Hydrogen in a hard sphere with an electric field and a magnetic field

In atomic units and without spin, H = ½(p + A)² − 1/r + 0.8z, with A = 2(−y, x, 0), in the continuum ball r < 2, with ψ = 0 at its wall. Enclose E, the lowest level with L_z = 0. Levels are counted within that sector.

Bounds are rounded outwards (lower ones and floors down, upper ones up). Gaps come from the printed numbers.

Split off U = 0.8z + 2(x² + y²), which is at least −1.6 in the ball. The rest, including 2L_z, separates, and local energies bound its first levels:
level | orbital | at least | with U = −1.6
1 | 1s | −0.126 | −1.726
2 | 2p | 1.576 | −0.024
3 | 3d | 3.327 | 1.727
4 | 2s | 3.327 | 1.727
5 | 4f | 5.342 | 3.742

Try f = (2 − r)Y(0, 0), where Y(ℓ, m) are normalized spherical harmonics with Condon–Shortley signs.
  zY(0, 0) = r[(√3/3)Y(1, 0)], and ⟨r⟩ = 1.
  (x² + y²)Y(0, 0) = r²[(2/3)Y(0, 0) − (2√5/15)Y(2, 0)], and ⟨r²⟩ = 8/7.
With ⟨½p²⟩ = 5/4 and ⟨1/r⟩ = 5/4, E ≤ 1.25 − 1.25 + 32/21 ≤ 1.524, and the variance is 3.944. Temple's bound E ≥ ⟨H⟩ − variance/(ρ − ⟨H⟩) needs a floor ρ under level 2 but above ⟨H⟩, and −0.024 is too low.

To raise it, replace U by sU − 1.6(1 − s), so that every level rises with s. A floor ρ for one level then stays valid at larger s. There, each negative root of (H − ρ)v = μ(H − ρ)²v in a basis gives a floor ρ + 1/μ for one of the levels below (Lehmann). With 105 polynomials, and each s chosen beforehand from their Ritz values:
s | floor used | new floors, from level 1 | seconds, given the matrices
0.45 | 3.742 for level 5 | −0.565, 1.135, 2.837, 3.543 | 0.007
0.7 | 3.543 for level 4 | 0.021, 1.724, 3.450 | 0.007
1 | 3.450 for level 3 | 0.680, 2.386 | 0.005
With ρ = 2.386 as the floor for level 2, the single function f gives E ≥ 1.5238 − 3.944/0.8622 ≥ −3.1. Four orthogonal functions, each normalized, do better:
function | row of H | row of H² | coefficient
(2 − r)Y(0, 0) | 1.524, 1.669, 0.494, −0.823 | 6.266, 13.816, 2.397, −7.270 | 10
(2 − r)(r − 1)Y(0, 0) | 1.669, 5.278, 0.327, −0.871 | 13.816, 44.466, 3.925, −13.498 | −3
r(2 − r)Y(1, 0) | 0.494, 0.327, 3.083, 0.533 | 2.397, 3.925, 14.993, 3.821 | −1
r²(2 − r)Y(2, 0) | −0.823, −0.871, 0.533, 5.689 | −7.270, −13.498, 3.821, 47.827 | 1
That mixture has ⟨H⟩ ≈ 88.316/111 ≈ 0.796, ⟨H²⟩ ≈ 164.21/111 ≈ 1.479 and variance 0.845, so 0.26 ≤ E ≤ 0.80.

Lehmann's lower bound is Temple's for the best mixture. Here it and Ritz's upper bound use polynomials in r, x, y and z that vanish at the wall, and Δ ≈ 1.71 is the distance to level 2.
degree | functions | Lehmann from 2.386 | Ritz | gap/Δ | seconds, given the matrices
1 | 1 | −3.1 | 1.6 | 2.7 | 0.003
2 | 3 | 0.25 | 0.84 | 0.35 | 0.004
3 | 6 | 0.54 | 0.72 | 0.11 | 0.003
4 | 10 | 0.657 | 0.687 | 0.018 | 0.003
5 | 15 | 0.6785 | 0.6814 | 0.0017 | 0.005
7 | 28 | 0.680279 | 0.680362 | 4.9e-5 | 0.004
9 | 45 | 0.6803449 | 0.6803479 | 1.8e-6 | 0.006
11 | 66 | 0.680347707 | 0.680347728 | 1.2e-8 | 0.007
The first floor, −0.024, is below E itself.

The best function has ⟨z⟩ ≈ −0.269 (f has 0) and ⟨x² + y²⟩ ≈ 0.372 (f has 0.762), and its largest weights are 0.9165 on Y(0, 0), 0.0570 on Y(1, 0), 0.0243 on Y(2, 0), 0.0018 on Y(3, 0) and 3.4e-4 on Y(4, 0) (uncertified).

Scaling the applied fields:
factor | steps in s | level 2's floor before | after | lower | upper
0.1 | 1 | 1.416 | 1.586 | −0.11447 | −0.11446
0.3 | 1 | 1.096 | 1.666 | −0.03277 | −0.03276
0.7 | 1 | 0.456 | 2.021 | 0.32046 | 0.32047
1 | 3 | −0.024 | 2.386 | 0.68034 | 0.68035
1.3 | 3 | −0.504 | 2.783 | 1.07381 | 1.07382